The ⁴G terms of f⁹ with contact repulsion: a test of Hund's first rule by pair counting

Nine spin-½ fermions occupy the 14 states of one l = 3 shell, without spin–orbit coupling. With n_λ the number of pairs of orbital angular momentum λ,
H = 100 n₀ + 27 n₂ + 18 n₄ + 23 n₆,
scaled and rounded from a contact repulsion. Bound E, the lowest of the four ⁴G terms, and compare it with the term that Hund's rules pick.

Bounds are rounded outwards (lower ones down, upper ones up), and the distance to Hund's term up. Gaps and percentages come from the printed numbers.

Hund's term ⁶H occurs once and contains the determinant with m = 3, …, −3 up and m = 3, 2 down. That has n₀ = 2/7, n₁ = 27/7, n₂ = 10/7, n₃ = 9, n₄ = 18/7, n₅ = 106/7 and n₆ = 26/7, so E(⁶H) ≈ 198.86.

Minimizing ⟨H⟩ over mean n_λ ≥ 0, under conditions that every state obeys, bounds E from below. Of the 36 pairs, spin 3/2 makes Y = n₁ + n₃ + n₅ = S(S + 1)/2 + 3·9·7/8 = 51/2 triplets. L = 4 fixes X = 2 n₁ + 6 n₂ + 12 n₃ + 20 n₄ + 30 n₅ + 42 n₆ at 20 + 9·7·12 = 776. So E ≥ 189.0, at n₃ = 199/18, n₄ = 21/2 and n₅ = 130/9. The squares of the charge and spin multipoles of rank k ≤ 6 can't be negative: G_k = 9 + 2 Σ R_k n_λ ≥ 0 and G′_k = 27 + 2 (Σ_(λ odd) − 3 Σ_(λ even)) R_k n_λ ≥ 0, with the 6j symbol R_k = 7(−1)^λ{3 3 λ; 3 3 k}. The five holes form pairs too. In a channel of w = 2λ + 1 (singlet) or 3(2λ + 1) (triplet) states, reordering the operators counts h_λ = n_λ + w(1 − 2·9/14) ≥ 0 of them, so n₀ ≥ 2/7, n₁ ≥ 18/7, n₂ ≥ 10/7, n₃ ≥ 6, n₄ ≥ 18/7, n₅ ≥ 66/7 and n₆ ≥ 26/7. With v particles unpaired (the seniority), the quasi-spin Casimir gives n₀ = (9 − v)(7 − v)/28. The levels divide into 1 with v = 3 and 3 with v = 5, so n₀ ≤ 6/7.

Each step imposes the violated condition that raises the bound most. Only the closest runners-up are named.
1. Imposing n₀ ≥ 2/7 gives E ≥ 212.4, at n₀ = 2/7, n₃ = 451/42, n₄ = 143/14 and n₅ = 310/21. In its place, n₆ ≥ 26/7 would give 207.5, G′₄ (which was −15) would give 205.4 and n₂ ≥ 10/7 would give 201.8.
2. Imposing n₆ ≥ 26/7 gives E ≥ 231.0, at n₀ = 2/7, n₃ = 275/18, n₄ = 13/2, n₅ = 92/9 and n₆ = 26/7. In its place, G′₄ (which was −16) would give 230.4, n₂ ≥ 10/7 would give 225.2 and G₂ (which was −17) would give 220.3.
3. Imposing n₂ ≥ 10/7 gives E ≥ 243.8, at n₀ = 2/7, n₂ = 10/7, n₃ = 85/6, n₄ = 71/14, n₅ = 34/3 and n₆ = 26/7. In its place, n₁ ≥ 18/7 would give no gain.
4. Imposing n₁ ≥ 18/7 gains nothing, but moves the minimum to n₀ = 2/7, n₁ = 18/7, n₂ = 10/7, n₃ = 61/6, n₄ = 71/14, n₅ = 268/21 and n₆ = 26/7.
5. G₂ = 9 + (60 n₀ + 45 n₁ + 19 n₂ − 10 n₃ − 30 n₄ − 25 n₅ + 25 n₆)/30 is −5/3 there. Imposing G₂ ≥ 0 gains nothing, but moves the minimum to n₀ = 2/7, n₁ = 51/14, n₂ = 10/7, n₃ = 17/2, n₄ = 71/14, n₅ = 187/14 and n₆ = 26/7.
Now all 19 hold. The linear program's multipliers give a certificate, in which no term after the first is negative in this sector. Using Σ n_λ = 36,
H = 1707/7 + 82 h₀ + 5 h₆ + 9 h₂ − 18 (Y − 51/2) ≥ 1707/7.

The best ⁴G vector in 15 determinants, with n_λ ≈ 0.29, 3.59, 1.75, 9.14, 4.10, 12.77, 4.37, gives E ≤ 250.1. Its excess of 6.3 over 243.8 comes from the certificate's terms (multiplier times value in the unrounded state), led by 5·0.656 for h₆ (52%) and 9·0.318 for h₂ (45%). The other 3% is rounding. The linear program (3 ms) leaves a gap of 12% of 51.3, that vector's distance to ⁶H. For O cubic in the fermion operators, O†O + OO† ≥ 0 has no three-body part. These T1 and T2 conditions (0.1 s) raise the bound to 245.2 (gap 9.6%).
So 46.3 ≤ E − E(⁶H) ≤ 51.3, with the lower bound from the run with T1 and T2, whose own certificate isn't printed. The ⁴G terms obey Hund's first rule, as is proved from step 1 on.

Lower and upper bounds on the lowest term of each of these types, measured from ⁶H:
term | how many | linear program | + T1, T2 | at most
⁴S | 1 | 91.8 | 93.3 | 99.8
⁴P | 2 | 44.9 | 44.9 | 49.4
⁴D | 3 | 44.9 | 44.9 | 50.3
⁴F | 4 | 44.9 | 45.5 | 47.9
⁴G | 4 | 44.9 | 46.3 | 51.3
⁴H | 3 | 44.9 | 47.2 | 51.0
⁴I | 3 | 45.1 | 48.4 | 51.8
⁴K | 2 | 46.7 | 49.8 | 51.6
⁴L | 1 | 48.5 | 51.4 | 56.5